Three electrons on a ring with two barriers

Three electrons (ħ = m = 1) move in the continuum on a ring of circumference 12, with −6 ≤ x ≤ 6, in the potential v(x) = χ[−3.5, −2.5] + 0.5χ[2.5, 3.5], where χ is 1 on its interval and 0 elsewhere. They have the softened Coulomb repulsion w(r) = 1/√(r² + 0.0625) along the chord r = (12/π)|sin(πΔx/12)|. E is the lowest doublet without flux. What does a flux Φ of half a quantum do?

Bounds, including those on w and one-electron levels, are rounded outwards (lower ones down, upper ones up). Gaps come from the printed numbers.

The lowest one-electron levels are:
Φ | orbital | free wavenumber | energy to first order in v | certified at least
0 | 1 | 0 | 0 + 0.125 | 0.074
0 | 2, 3 | ±(1/6)π | 0.137 + 0.125 ± 0.119 | 0.142, 0.321
0 | 4, 5 | ±(1/3)π | 0.548 + 0.125 ± 0.103 | 0.567, 0.775
½ | 1, 2 | ±(1/12)π | 0.034 + 0.125 ± 0.041 | 0.090, 0.112
½ | 3, 4 | ±(1/4)π | 0.308 + 0.125 ± 0.038 | 0.394, 0.452
Dropping w gives E ≥ 2 × 0.074 + 0.142 = 0.290, and w ≥ w(12/π) ≥ 0.261 for each of three pairs raises that to 1.073.

A preliminary trial state gives E ≤ 1.63. Bazley's inequality w ≥ P[P(w + c)⁻¹P]⁻¹P − c holds for any projection P and shift c > 0. If P keeps the orbital products with energy under the cutoff 1.63 + 3c, all others stay at or above 1.63, and a finite matrix gives the bound. Projected singly, the pairs in the orbitals (1,1,2), even or odd under exchange, would trade means for harmonic means:
pair | number | ⟨w⟩ | 1/⟨1/(w + 0.3)⟩ − 0.3
(1,1) even | 1 | 0.733 | 0.471
(1,2) odd | 1.5 | 0.753 − 0.448 ≈ 0.305 | 0.297
(1,2) even | 0.5 | 0.753 + 0.448 ≈ 1.201 | 0.794
First order is about 0.290 + 0.733 + 1.5 × 0.305 + 0.5 × 1.201 ≈ 2.081. The cutoff 2.53 keeps 84 doublets and gives 1.607. The best trial state's main configurations in the first eight orbitals have these uncertified weights.
orbitals | energy | in that matrix's lowest state | in the best trial state
(1,1,2) | 2 × 0.074 + 0.142 = 0.290 | 0.6827 | 0.6510
(2,3,3) | 0.142 + 2 × 0.321 = 0.784 | 0.1112 | 0.1190
(1,2,5) | 0.074 + 0.142 + 0.775 = 0.991 | 0.0736 | 0.0817
(1,3,4) | 0.074 + 0.321 + 0.567 = 0.962 | 0.0717 | 0.0784
(1,2,3) | 0.074 + 0.142 + 0.321 = 0.537 | 0.0185 | 0.0193
(2,4,4) | 0.142 + 2 × 0.567 = 1.276 | 0.0125 | 0.0149
(1,1,4) | 2 × 0.074 + 0.567 = 0.715 | 0.0129 | 0.0138
all others | – | 0.0169 | 0.0219

Rayleigh–Ritz gives upper bounds, and gaps are relative to w's effect, 1.33.
c | cutoff | states | lower | upper | gap | time
0.3 | 2.53 | 84 | 1.607 | 1.621 | 1.1% | 30 ms
1 | 4.63 | 241 | 1.6127 | 1.6176 | 0.37% | 60 ms
3 | 10.63 | 904 | 1.61535 | 1.61634 | 0.074% | 0.37 s
At the fixed cutoff 4.63, c = 0.05 gives 1.6095, c = 0.5 gives 1.6115, c = 1 gives 1.6127 and c = 1.1 gives only the omitted states' 4.63 − 3 × 1.1 = 1.33. Altogether 1.61535 ≤ E ≤ 1.61634.

The same method encloses the other states.
state | bound without w | main orbitals and weight | lower | upper | minus E
lowest quartet at Φ = 0 | 0.537 | (1,2,3), 97% | 1.611405 | 1.611477 | [−0.004935, −0.003873]
lowest doublet at Φ = ½ | 0.292 | (1,1,2), 58% | 1.59693 | 1.59777 | [−0.01941, −0.01758]
lowest quartet at Φ = ½ | 0.596 | (1,2,3), 97% | 1.672186 | 1.672254 | [0.055846, 0.056904]
The flux lowers the ground state by between 0.013635 and 0.014547. The ground state is a quartet at Φ = 0 and a doublet at Φ = ½.

Other repulsions give:
w | ground state at Φ = 0 | at Φ = ½ | shift
0.1/√(r² + 0.0625) | doublet [0.46168, 0.46236] | doublet [0.46416, 0.46483] | [0.00180, 0.00315]
0.25/√(r² + 0.0625) | doublet [0.6930, 0.6954] | doublet [0.6930, 0.6952] | [−0.0024, 0.0022]
0.5/√(r² + 0.0625) | doublet [1.0303, 1.0337] | doublet [1.0231, 1.0260] | [−0.0106, −0.0043]
1.5/√(r² + 0.0625) | quartet [2.12989, 2.13029] | doublet [2.12871, 2.12961] | [−0.00158, −0.00028]